Random isotopes in a harmonic triangular bilayer: the zero-point energy

Atoms of mass 1 on the infinite triangular bilayer (one layer directly above the other) have one displacement x each. A site has 6 in-plane bonds and 1 interlayer bond. A bond costs ½K(x_i − x_j)², with K = 1 (in-plane) and 3 (interlayer). Independently, with probability 1/2, each atom has its mass multiplied by 4.
Bound the quantum ground-state energy per atom, e, with ħ = 1.

Bounds and ranges, including those in percent, are rounded outwards (lower ends down, upper ends up). Gaps and other percentages come from the printed bounds.

Let ξ = 1 or 1/4 be the factor on an atom's inverse mass, so that ξ_k = ⟨ξᵏ⟩ = 5/8, 17/32, 65/128, 257/512, 1025/2048. With D the force-constant matrix in mass-weighted coordinates, e = ½ tr √D per atom. This is 1.45354 to 1.45357 if every ξ = 1, and 0.72677 to 0.72679 if every ξ = 1/4. It is jointly concave in the ξ's and, as a trace norm, jointly convex in their square roots. By Jensen's inequality, the uniform crystal with ξ = 5/8 gives e ≤ 1.1492, and that with ξ = 9/16 = ⟨√ξ⟩² gives e ≥ 1.0901. The latter is also the energy of two pure domains, up to rounding.

At most μ₀ = 1 mode per atom can have ω > 0. The moments μ_k = tr Dᵏ per atom are sums over closed walks on the atoms. Staying has the weight 9/m, and stepping along a bond −K/m. Using one atom j times brings a factor ξ_j:
μ₁ = 9ξ₁ = 45/8
μ₂ = 81ξ₂ + 15ξ₁² = 3129/64
μ₃ = 729ξ₃ + 405ξ₁ξ₂ − 12ξ₁³ = 128445/256
μ₄ = 6561ξ₄ + 4860ξ₁ξ₃ + 2517ξ₂² − 156ξ₁²ξ₂ + 132ξ₁⁴ = 2833371/512
μ₅ = 59049ξ₅ + 54675ξ₁ξ₄ + 58590ξ₂ξ₃ + 1350ξ₁²ξ₃ + 1290ξ₁ξ₂² + 5160ξ₁³ξ₂ − 600ξ₁⁵ ≈ 63619.52

Now 2e sums ω over the modes, and μ_k sums ω²ᵏ. By Hölder's inequality, e ≤ ½√(μ₀μ₁) ≤ 1.1859 and e ≥ ½√(μ₁³/μ₂) ≥ 0.9539. Polynomials that are nonnegative for ω ≥ 0 and have no odd power beyond ω, summed over the modes, do better:
(ω − 1.5)²(ω − 3.5)²(ω² + 10ω + 30.25) = ω⁶ − 34.25ω⁴ + 576.4375ω² − 1312.5ω + 833.765625 ≥ 0, so 2625e ≤ 833.765625μ₀ + 576.4375μ₁ − 34.25μ₂ + μ₃, or e ≤ 1.1061.
ω(ω − 2)²(ω − 3)²(31ω³ + 310ω² + 1111ω + 1500) = 31ω⁸ − 842ω⁶ + 8623ω⁴ − 50004ω² + 54000ω ≥ 0, so 108000e ≥ 50004μ₁ − 8623μ₂ + 842μ₃ − 31μ₄, or e ≥ 1.0240.

Such polynomials with n double roots need the moments up to μ_2n, and the best roots are Gauss nodes. The moments are exact, from an expansion in the fluctuations of ξ with the listed number of terms.
n | μ_2n/μ_(2n−1) | terms | e ≥ | e ≤ | gap/upper bound | seconds from n − 1 to n
2 | 11.0 | 589 | 1.052 | 1.105 | 4.8% | 0.003
3 | 11.8 | 5283 | 1.0804 | 1.0969 | 1.5% | 0.007
4 | 12.3 | 43420 | 1.0864 | 1.0947 | 0.76% | 0.05
5 | 12.7 | 340736 | 1.0889 | 1.0936 | 0.43% | 0.7
6 | 12.9 | 2613246 | 1.09038 | 1.09316 | 0.25% | 6
In all, 1.09038 ≤ e ≤ 1.09316.

The random mixture lies 0.01% to 0.28% above two pure domains, so zero-point motion strictly favours demixing. At other probabilities, with n = 5 or the domains for the lower bound:
probability | μ₁ | μ₂ | e ≥ | e ≤ | excess over domains
0.1 | 8.325 | 86.240625 | 1.38086 (domains) | 1.38247 | at most 0.12%
0.25 | 7.3125 | 71.918 | 1.27184 (domains) | 1.27459 | at most 0.22%
0.75 | 3.9375 | 26.918 | 0.90846 (domains) | 0.91137 | at most 0.33%
0.9 | 2.925 | 14.240625 | 0.79944 (domains) | 0.80136 | at most 0.24%